Two coupled potential curves

(a) A particle on the line with two internal states has H = −d²/dx² + [[V₁, C], [C, V₂]] (ħ²/2m = 1), with V₁ = x², V₂ = x² − 4x + 4 and C = x/2. Enclose its lowest energy E₀.
(b) As in (a), with C = x.
(c) As in (a), with C = 2x.

Bounds are rounded outwards (lower ones down, upper ones up). Gaps and percentages come from the rounded numbers as printed.

(a) Each channel obeys −d²/dx² ≥ W′ − W² with a W of its own. So with Uᵢ = Vᵢ + Wᵢ′ − Wᵢ², H ≥ E if U₁ > E and (U₁ − E)(U₂ − E) ≥ C² everywhere.

Take W₁ = W₂ = x/2 − 1/2, and E = −1/4. Then
  U₁ − E = 3x²/4 + x/2 + 1/2 = (1/8)(x + 2)² + 5x²/8
  U₂ − E = 3x²/4 − 7x/2 + 9/2
  (U₁ − E)(U₂ − E) − C² = 9x⁴/16 − 9x³/4 + 7x²/4 + x/2 + 9/4 = (9/16)(x² − 2x − 1/2)² + (1/16)(x − 5)² + 35/64
so E₀ ≥ −1/4 = −0.25.

Take W₁ = 3x/5 and W₂ = x − 2, and E = 7/12. Then
  U₁ − E = 16x²/25 + 1/60
  U₂ − E = 5/12
  (U₁ − E)(U₂ − E) − C² = x²/60 + 1/144
so E₀ ≥ 7/12 > 0.583.

Upper bound. Put exp(−a(x − bᵢ)²/2) in channel i, with overlap exp(−a(b₁ − b₂)²/4). For a = 1, b₁ = 1 and b₂ = 2, the channels' energies are 1/2 + 1/2 + 1 = 2 and 1/2 + 1/2 = 1, and their coupling is 3e^(−1/4)/4. So E₀ ≤ 3/2 − √((1/2)² + 9e^(−1/2)/16) < 0.732.

So 0.583 ≤ E₀ ≤ 0.732, a gap of 16% of the height above the lower adiabatic curve's minimum (0.915). Numerically (uncertified) E₀ ≈ 0.6792. On the same scale the lower bounds −0.250 and 0.583 miss it by 102% and 11%, and the upper by 5.8%.

(b) Take W₁ = W₂ = x/3 − 2/3, and E = −2/3. Then
  U₁ − E = 8x²/9 + 4x/9 + 5/9 = (8/9)(x + 1/4)² + 1/2
  U₂ − E = 8x²/9 − 32x/9 + 41/9
  (U₁ − E)(U₂ − E) − C² = 64x⁴/81 − 224x³/81 + 53x²/27 + 4x/81 + 205/81 = (x − 2)²[(64/81)(x + 1/4)² + 1/3] + 1
so E₀ ≥ −2/3 > −0.667.

Take W₁ = 0 and W₂ = x − 2, and E = −1/40. Then
  U₁ − E = x² + 1/40
  U₂ − E = 41/40
  (U₁ − E)(U₂ − E) − C² = x²/40 + 41/1600
so E₀ ≥ −1/40 = −0.025.

For a = 1, b₁ = 3/2 and b₂ = 2, the channels' energies are 1/2 + 1/2 + 9/4 = 13/4 and 1/2 + 1/2 = 1, and their coupling is 7e^(−1/16)/4. So E₀ ≤ 17/8 − √((9/8)² + 49e^(−1/8)/16) < 0.133.

So −0.025 ≤ E₀ ≤ 0.133, a gap of 17% of the height above the lower adiabatic curve's minimum (0.928). Numerically (uncertified) E₀ ≈ 0.0953. On the same scale the lower bounds −0.667 and −0.025 miss it by 82% and 13%, and the upper by 4.1%.

(c) Take W₁ = W₂ = x/2 − 1, and E = −9/4. Then
  U₁ − E = 3x²/4 + x + 7/4 = (3/4)(x + 2/3)² + 17/12
  U₂ − E = 3x²/4 − 3x + 23/4
  (U₁ − E)(U₂ − E) − C² = 9x⁴/16 − 3x³/2 − 11x²/8 + x/2 + 161/16 = (9/16)(x² − 4x/3 − 17/6)² + (13/16)(x − 30/13)² + 1015/832
so E₀ ≥ −9/4 = −2.25.

Take W₁ = 2x/5 − 4/5 and W₂ = 4x/5 − 2, and E = −2. Then
  U₁ − E = 21x²/25 + 16x/25 + 44/25 = (21/25)(x + 8/21)² + 172/105
  U₂ − E = 9x²/25 − 4x/5 + 14/5
  (U₁ − E)(U₂ − E) − C² = 189x⁴/625 − 276x³/625 − 954x²/625 + 48x/125 + 616/125 = (189/625)(x² − 46x/63 − 3)² + (1664/13125)(x − 3087/832)² + 959/2080
so E₀ ≥ −2.

For a = 1, b₁ = 11/5 and b₂ = 12/5, the channels' energies are 1/2 + 1/2 + 121/25 = 146/25 and 1/2 + 1/2 + 4/25 = 29/25, and their coupling is 23e^(−1/100)/5. So E₀ ≤ 7/2 − √((117/50)² + 529e^(−1/50)/25) < −1.620.

So −2.000 ≤ E₀ ≤ −1.620, a gap of 39% of the height above the lower adiabatic curve's minimum (0.969). Numerically (uncertified) E₀ ≈ −1.6295. On the same scale the lower bounds −2.250 and −2.000 miss it by 64% and 38%, and the upper by 0.98%.